Casimir inequalities for a spin-1 Heisenberg strip with four sites and one heptagon per cell

Each cell n ∈ ℤ has spins aₙ, bₙ, cₙ and dₙ of length 1 (ħ = 1), and

H = Σₙ [aₙ·bₙ + bₙ·cₙ + aₙ·dₙ + dₙ·cₙ₊₁ + 4 cₙ·aₙ₊₁].

Bound the ground-state energy per cell, e, in exact rationals by adding angular momenta.

Bounds and percentage ranges are rounded outwards (lower ends down, upper ends up), but a fraction's decimal after ≈ is rounded to the nearest. The gap and percentages come from the printed bounds.

Averaged over n, let x = ⟨aₙ·bₙ + bₙ·cₙ⟩/2, y = ⟨aₙ·dₙ + dₙ·cₙ₊₁⟩/2 and z = ⟨cₙ·aₙ₊₁⟩, so that e = 2x + 2y + 4z. A block here is two groups of spins, with one coupling inside each and one between them. The pairs in a group of total length A add up to [A(A + 1) − Σs(s + 1)]/2, and groups of lengths A ≥ B have a scalar product in [−B(A + 1), AB]. A block's lowest level, averaged over its images under the lattice's symmetries, is a linear inequality on the means, and a linear program combines these.

Single bonds give x ≥ −2, y ≥ −2 and z ≥ −2, so e ≥ −4 − 4 − 8 = −16.

Blocks of three spins:
- c₁·(b₁ + a₂) ≥ −1×(2 + 1), so x + z ≥ −3 (the last optimum had −4).
- a₂·(c₁ + d₂) ≥ −1×(2 + 1), so y + z ≥ −3 (was −4).
Then e = 2(x + z) + 2(y + z) ≥ −6 − 6 = −12. An optimal point is x = −3/2, y = −3/2, z = −3/2. Such blocks of four, five or six gain nothing in x, y and z alone.

Bring in the uncoupled p = ⟨cₙ·dₙ + dₙ·aₙ₊₁⟩/2, q = ⟨bₙ·dₙ + dₙ·bₙ₊₁⟩/2, r = ⟨bₙ·aₙ₊₁ + cₙ·bₙ₊₁⟩/2 and t = ⟨cₙ·dₙ₊₁ + dₙ·aₙ₊₂⟩/2, which must cancel in the end:
- With c₁ + b₂ + d₂ of length 0, 1, 2 or 3, 3 a₂·(c₁ + b₂ + d₂) + c₁·b₂ + c₁·d₂ + b₂·d₂ is at least 0 − 3 = −3, −6 − 2 = −8, −9 + 0 = −9 or −12 + 3 = −9, so 3x + 3y + 3z + q + r + t ≥ −9.
- With c₁ + a₂ of length 0, 1 or 2, b₁·(c₁ + a₂) + 2 c₁·a₂ is at least 0 − 4 = −4, −2 − 2 = −4 or −3 + 2 = −1, so x + 2z + r ≥ −4.
- With c₁ + a₂ of length 0, 1 or 2, −d₁·(c₁ + a₂) + c₁·a₂ is at least 0 − 2 = −2, −1 − 1 = −2 or −2 + 1 = −1, so z − 2p ≥ −2.
- With d₁ + a₂ of length 0, 1 or 2, −2 b₁·(d₁ + a₂) + d₁·a₂ is at least 0 − 2 = −2, −2 − 1 = −3 or −4 + 1 = −3, so p − 2q − 2r ≥ −3.
- With b₂ + d₂ of length 0, 1 or 2, −2 c₁·(b₂ + d₂) + b₂·d₂ is at least 0 − 2 = −2, −2 − 1 = −3 or −4 + 1 = −3, so q − 2r − 2t ≥ −3.
Then e = (4/9)(3x + 3y + 3z + q + r + t) + (2/3)(x + 2z + r) + (2/3)(y + z) + (1/2)z + (1/6)(z − 2p) + (1/3)(p − 2q − 2r) + (2/9)(q − 2r − 2t) ≥ −4 − 8/3 − 2 − 1 − 1/3 − 1 − 2/3 = −35/3 ≈ −11.6667. An optimal point is x = −5/6, y = −1, z = −2, p = 0, q = 2/3, r = 5/6, t = 1.

All two-group blocks of up to six among seven consecutive spins (ordered a₁, b₁, c₁, d₁, a₂, …), with 15 unknowns, stay at −35/3. The uncoupled p, q, r and t were picked with hindsight, by trying subsets of the means in this program's certificate.

From above, take products of blocks in which two groups at full length are coupled to their least total spin. The projection theorem gives the moments, and a bond between blocks has their product. Periods of 1 and 2 cells were searched.
- Single spins, repeated every two cells: point a₁, c₁, b₂, d₂ up and b₁, d₁, a₂, c₂ down. Then x = −1, y = (−2×1 + 2×1)/4 = 0 and z = −1, so e ≤ −6.
- Pairs, repeated every cell: couple c₁ with a₂ to a singlet, so that ⟨c₁·a₂⟩ = −2; point b₁, d₁ up. Then x = 0, y = 0 and z = −2, so e ≤ −8.
- Up to five spins, repeated every cell: couple b₁ + a₂ (spin 2) with c₁ + d₂ (spin 2) to a singlet, so that, for example, ⟨b₁·c₁⟩ = −3/2. Then x = (0 − 3/2)/2 = −3/4, y = (−3/2 + 0)/2 = −3/4 and z = −3/2, so e ≤ −9.

Numerically, locally translation-invariant density matrices on 7 spins certify e ≥ −10.591 (0.3 s for the best cluster tried), and a matrix-product state of bond dimension 32 certifies e ≤ −10.265 (2 s). The gap between the rational bounds −35/3 and −9 is 2.67, about 26% of |e| ≈ 10.265. By the numerical bounds, the rational lower bound's own error is 40 to 53% of that gap.

The matrix-product state has x = −0.897, y = −0.912, z = −1.662, p = −0.011, q = 0.499, r = 0.712 and t = 0.730 (uncertified). Its excess over −35/3 is the sum of each inequality's slack times its multiplier:

inequality | slack | multiplier | product
3x + 3y + 3z + q + r + t ≥ −9 | 0.528 | 4/9 | 0.235
x + 2z + r ≥ −4 | 0.491 | 2/3 | 0.327
y + z ≥ −3 | 0.426 | 2/3 | 0.284
z ≥ −2 | 0.338 | 1/2 | 0.169
z − 2p ≥ −2 | 0.360 | 1/6 | 0.060
p − 2q − 2r ≥ −3 | 0.567 | 1/3 | 0.189
q − 2r − 2t ≥ −3 | 0.615 | 2/9 | 0.137

These products, from the rounded means, add up to 1.401.

With coupling J on the z bonds, e = 2x + 2y + Jz. Keep to coupled pairs. Other blocks then matter too:
- b₁·(a₁ + c₁) ≥ −1×(2 + 1), so x ≥ −3/2.
- d₁·(a₁ + c₂) ≥ −1×(2 + 1), so y ≥ −3/2.
- a₂·(c₁ + b₂ + d₂) ≥ −1×(3 + 1), so x + y + z ≥ −4.

J | optimal x, y, z | e ≥
0 to 2 | −3/2, −3/2, −1 | −6 − J
2 to 8 | −1, −1, −2 | −4 − 2J